Lattice gas on a chain with the infinite-range repulsion 81(2/3)ʳ, altered at short range

Each site of an infinite chain holds at most one classical particle, and every pair at distance r costs V(r) = 81(2/3)ʳ, except that V(3) = 36. Bound the least energy per site, E₀, over all configurations of density θ = 1/4, 2/7, 5/7 or 3/4.

Bounds, including those on the terms of a sum, are rounded outwards (lower ones down, upper ones up). Gaps come from the printed bounds.

Number the particles along the chain. The distance from one to its k-th successor is an integer with mean k/θ. If a potential U is convex, Jensen's inequality says that it costs least when that distance takes only the two nearest integers. Summing over k gives Hubbard's lower bound.

Here V = 54, 36, 36, 16, 32/3, 64/9, … is not convex, as its second difference is −20 at r = 3. The greatest convex U below V differs from it in U(3) = 26.

Another bound treats distances below R exactly, by a linear program over the frequencies of R-site windows. The positive tail can be dropped, or kept as a convex potential by extending it linearly inwards. For R = 4 the extension is 32, 80/3 and 64/3 at r = 1, 2 and 3, which leaves 22, 28/3 and 44/3 for the windows. Hubbard's bound on the convex part is then added to theirs.

At θ = 1/4, k = 1 costs at least U(4) = 16 per particle. Each further step in k adds 4 to the distances, and all those terms add at least 3.9384. The sum, times θ, gives E₀ ≥ 4.9846. Particles at ⌊k/θ⌋ repeat 1000 and have just these distances, at all of which U = V, so they are a ground state, and the same series, rounded up, gives E₀ ≤ 4.9847.

At θ = 2/7, k = 1 to 2 cost at least (U(3) + U(4))/2 = 21 and U(7) ≥ 4.7407 per particle. Each further 2 in k adds 7 to the distances, and all those terms add at least 1.5380. The sum, times θ, gives E₀ ≥ 7.7939. The most even pattern, 1001000 repeated, has E ≤ 9.2226. Repeating 10100010001000 does better, with E ≤ 7.9194. So Hubbard's bound leaves a gap of 1.6% of that energy. The table gives the lower bounds from windows, with their gaps.

R | tail dropped | tail kept
4 | 2.5714 (68%) | 7.7939 (1.6%)
6 | 6.0000 (24%) | 7.7939 (1.6%)
8 | 7.0158 (11%) | 7.9068 (0.16%)
10 | 7.4673 (5.7%) | 7.9068 (0.16%)

So 7.9068 ≤ E₀ ≤ 7.9194.

At θ = 5/7, k = 1 to 5 cost at least (3U(1) + 2U(2))/5 = 46.8, (U(2) + 4U(3))/5 = 28, (4U(4) + U(5))/5 ≥ 14.9333, (2U(5) + 3U(6))/5 ≥ 8.5333 and U(7) ≥ 4.7407 per particle. Each further 5 in k adds 7 to the distances, and all those terms add at least 6.3041. The sum, times θ, gives E₀ ≥ 78.079. The most even pattern, 1110110 repeated, has E ≤ 83.794. Repeating 11101110111010 does better, with E ≤ 82.491. So Hubbard's bound leaves a gap of 5.3%.

R | tail dropped | tail kept
4 | 56.571 (31%) | 82.365 (0.15%)
6 | 71.428 (13%) | 82.365 (0.15%)
8 | 77.523 (6.0%) | 82.478 (0.016%)
10 | 80.232 (2.7%) | 82.478 (0.016%)

So 82.478 ≤ E₀ ≤ 82.491.

At θ = 3/4, k = 1 to 3 cost at least (2U(1) + U(2))/3 = 48, (U(2) + 2U(3))/3 ≥ 29.333 and U(4) = 16 per particle. Each further 3 in k adds 4 to the distances, and all those terms add at least 22.646. The sum, times θ, gives E₀ ≥ 86.984. The most even pattern, 1110 repeated, has E ≤ 91.985. No period of up to 18 sites does better. So Hubbard's bound leaves a gap of 5.4%.

R | tail dropped | tail kept
4 | 63.000 (32%) | 91.984 (0.0011%)
6 | 80.333 (13%) | 91.984 (0.0011%)
8 | 86.259 (6.2%) | 91.984 (0.0011%)
10 | 89.683 (2.5%) | 91.984 (0.0011%)

So 91.984 ≤ E₀ ≤ 91.985, which meet to within rounding.

The linear programs took 0.6 s.